A moment bootstrap for the attractive Hubbard model on the edge-centred cubic lattice at n = 1

Spin-½ electrons move on an infinite three-dimensional lattice with sites A, B, C and D in each cell. Each cell's bonds, with the far end's cell offset in brackets, are A–B, A–C, A–D, B–A(1,0,0), C–A(0,1,0), D–A(0,0,1). Coordination numbers are 6 for A, and 2 for B, C and D.

  H = −Σ_bonds t T_ij + Σ_sites (U/2) q_i²,

with T_ij = Σ_σ (c†_iσ c_jσ + h.c.) and q_i = n_i − 1. Here t = 1 and U = −4. There is n = 1 electron per site, and e is the ground-state energy per site. Which families of operators raise the lower bound on e most?

Bounds on e are rounded outwards (lower ones down, upper ones up). Gaps and percentages come from the rounded bounds.

For any operators O_a, the matrix ⟨O_a† O_b⟩ is positive semidefinite. The expectation values (moments) of a ground state averaged over the symmetries of H, particle–hole included, obey this. So the least energy of all symmetric moments that do, and that have the given density, is a lower bound, which a sum of squares certifies. Sites are named by position, so B100 is site B of cell (1,0,0). The equations of motion
  [c↑(A111), H] = −[c↑(B011) + c↑(C101) + c↑(D110) + c↑(B111) + c↑(C111) + c↑(D111)] − 4(n↓(A111) − ½) c↑(A111),
  [c↑(B000), H] = −[c↑(A000) + c↑(A100)] − 4(n↓(B000) − ½) c↑(B000)
suggest which O to try.

Positive density matrices on single bonds, kept throughout, give e ≥ −4.1623. At that optimum the amplitudes g = ⟨c†_i↑ c_j↑⟩ around site A have Σg² = 6 × 0.4743² ≈ 1.350, above Pauli's limit ⟨n↑⟩(1 − ⟨n↑⟩) = 0.500 × 0.500 ≈ 0.250. Operators are taken from windows: those of radius 0 to 3, counted in bonds, around the site A000 hold 1, 7, 13 and 43 sites. Taking as O every c_i and c†_i in the largest window gives −3.1147. That optimum has Σg² = 6 × 0.1996² ≈ 0.239. The site is empty, spin up, spin down or doubly occupied with probabilities 0.479, 0.021, 0.021 and 0.479, for which Cauchy–Schwarz allows 0.021(√0.479 + √0.479)² ≈ 0.040, so no state has these moments. Adding b_iσ = (2n_i,−σ − 1)c_iσ gives −2.8040. With windows of radius 0, 1, 2 and 3 this bound is −4.1623, −2.9059, −2.8300 and −2.8040.

Upper bounds come from trial states. Uncorrelated sites, filled at random so as to minimize just the on-site terms, have energy −2. A BCS state (on-site pair amplitudes up to 0.42) gives e ≤ −2.6246. Separate rods holding 5/6 of the bonds, in matrix-product states of bond dimension 50, give e ≤ −2.5035. A gap is the distance from a lower bound to −2.6246, relative to the energy −2 + 2.6246 = 0.6246 gained over the uncorrelated sites.

Each round now tries every remaining family and keeps the best. One-site operators fill the window of radius 3, and the others that of radius 2, which has 12 bonds. Here a pair i, j is a bond; a triple i, j, k is any three connected sites; l is two bonds from i; S is the spin. Adjoints and all spin components are included. The 4-site ρ is the density matrix of the sites A000 B000 C000 D000. A ground state also has ⟨[H, O]⟩ = 0, which is tried for number-conserving O of low degree whose equation needs no new moments. Trials above a size limit were skipped. Each entry is the rise of the rounded lower bound, in percent of the distance 0.1794 from −2.8040 to the upper bound, and 0 stands for anything under 0.05.
family | new moments at first | round 1 | round 2 | round 3 | round 4 | round 5
{n_i, n_i², S_i, c†_i c_j} | 123 | 0 | 0 | 9.8 | 0 | 0
{c_i c_i, c_i c_j} | 40 | 0 | 0 | 10.2 | 0 | 0
q_i c_j | 52 | 10.0 | 4.8 | 26.5 | kept | kept
S_i c_j | 58 | 12.7 | kept | kept | kept | kept
c†_i c_j c_j | 52 | 8.8 | 3.7 | 5.9 | not tried | not tried
S_i S_j | 18 | 0 | 0 | 0 | 0 | 0
c†_i c_j c_k | 283 | 1.5 | 8.0 | kept | kept | kept
q_i q_j c_k | 206 | 0 | 0 | not tried | not tried | not tried
q_i c_l | 82 | 5.2 | 5.3 | not tried | not tried | not tried
S_i c_l | 98 | 1.4 | 4.0 | not tried | not tried | not tried
S_i S_l | 30 | 0 | 0 | 0 | 0 | 0
4-site ρ | 105 | 0 | 0.5 | 9.5 | 0 | 0.3
⟨[H, O]⟩ = 0 | 0 | 0 | 0 | 15.4 | 4.8 | kept
Once c†_i c_j c_k is in, the gain from q_i c_j grows from 4.8% to 26.5%. Once c†_i c_j c_k is in, the gain from ⟨[H, O]⟩ = 0 grows from 0% to 15.4%. Most of what ⟨[H, O]⟩ = 0 offered in round 3 is also supplied by q_i c_j. Most of what {c_i c_i, c_i c_j} offered in round 3 is also supplied by q_i c_j.

In the ladder each row adds to those above it. The last columns are some uncertified means at one optimum. Sums and limits use their unrounded values.
added | moments | largest matrix | seconds for this solve alone | lower bound | gap | q_i² on A | q_i² on B, C and D | T_ij | S_i·S_j | Σg² | its Cauchy–Schwarz limit
bonds only | 8 | 4 | <0.1 | −4.1623 | 246% | 0.658 | 0.658 | 1.897 | −0.256 | 1.350 | 0.225
c_i | 14 | 43 | <0.1 | −3.1147 | 78% | 0.958 | 0.958 | 0.799 | −0.031 | 0.239 | 0.040
b_i | 43 | 86 | <0.1 | −2.8040 | 29% | 0.693 | 0.900 | 0.739 | −0.055 | 0.205 | 0.213
S_i c_j | 101 | 110 | 0.1 | −2.7812 | 25% | 0.661 | 0.891 | 0.743 | −0.033 | 0.207 | 0.224
c†_i c_j c_k | 435 | 236 | 3 | −2.7668 | 23% | 0.663 | 0.885 | 0.739 | −0.037 | 0.205 | 0.223
q_i c_j | 520 | 260 | 4 | −2.7193 | 15% | 0.672 | 0.871 | 0.718 | −0.037 | 0.193 | 0.221
⟨[H, O]⟩ = 0 | 520 | 260 | 4 | −2.7107 | 14% | 0.658 | 0.856 | 0.732 | −0.040 | 0.201 | 0.225
4-site ρ | 606 | 260 | 6 | −2.7102 | 14% | 0.657 | 0.856 | 0.732 | −0.040 | 0.201 | 0.225
A spin with six neighbours has Σ_j S_i·S_j ≥ −2. In the row 'c_i', site A holds a spin with probability 0.042, which allows −0.084, yet the sum is −0.187. The later rows respect this to 0.01 at that site.

From the bound −2.7102 after round 5, leaving out c†_i c_j c_k costs 0.0617; S_i c_j costs 0.0551; c_i costs 0.0307; q_i c_j costs 0.0223; b_i costs 0.0173; ⟨[H, O]⟩ = 0 costs 0.0091; 4-site ρ costs 0.0005.

The gap 0.0856 of the best bound splits among the terms of H by the difference of their uncertified means:
term | coefficient per site | mean in the bound | in the best trial state | part of the gap
q_i² on A | −0.5 | 0.6569 | 0.6254 | 0.016
q_i² on B, C and D | −1.5 | 0.8556 | 0.8475 | 0.012
T_ij | −1.5 | 0.7322 | 0.6938 | 0.058

Result: −2.7102 ≤ e ≤ −2.6246, a gap of 14%.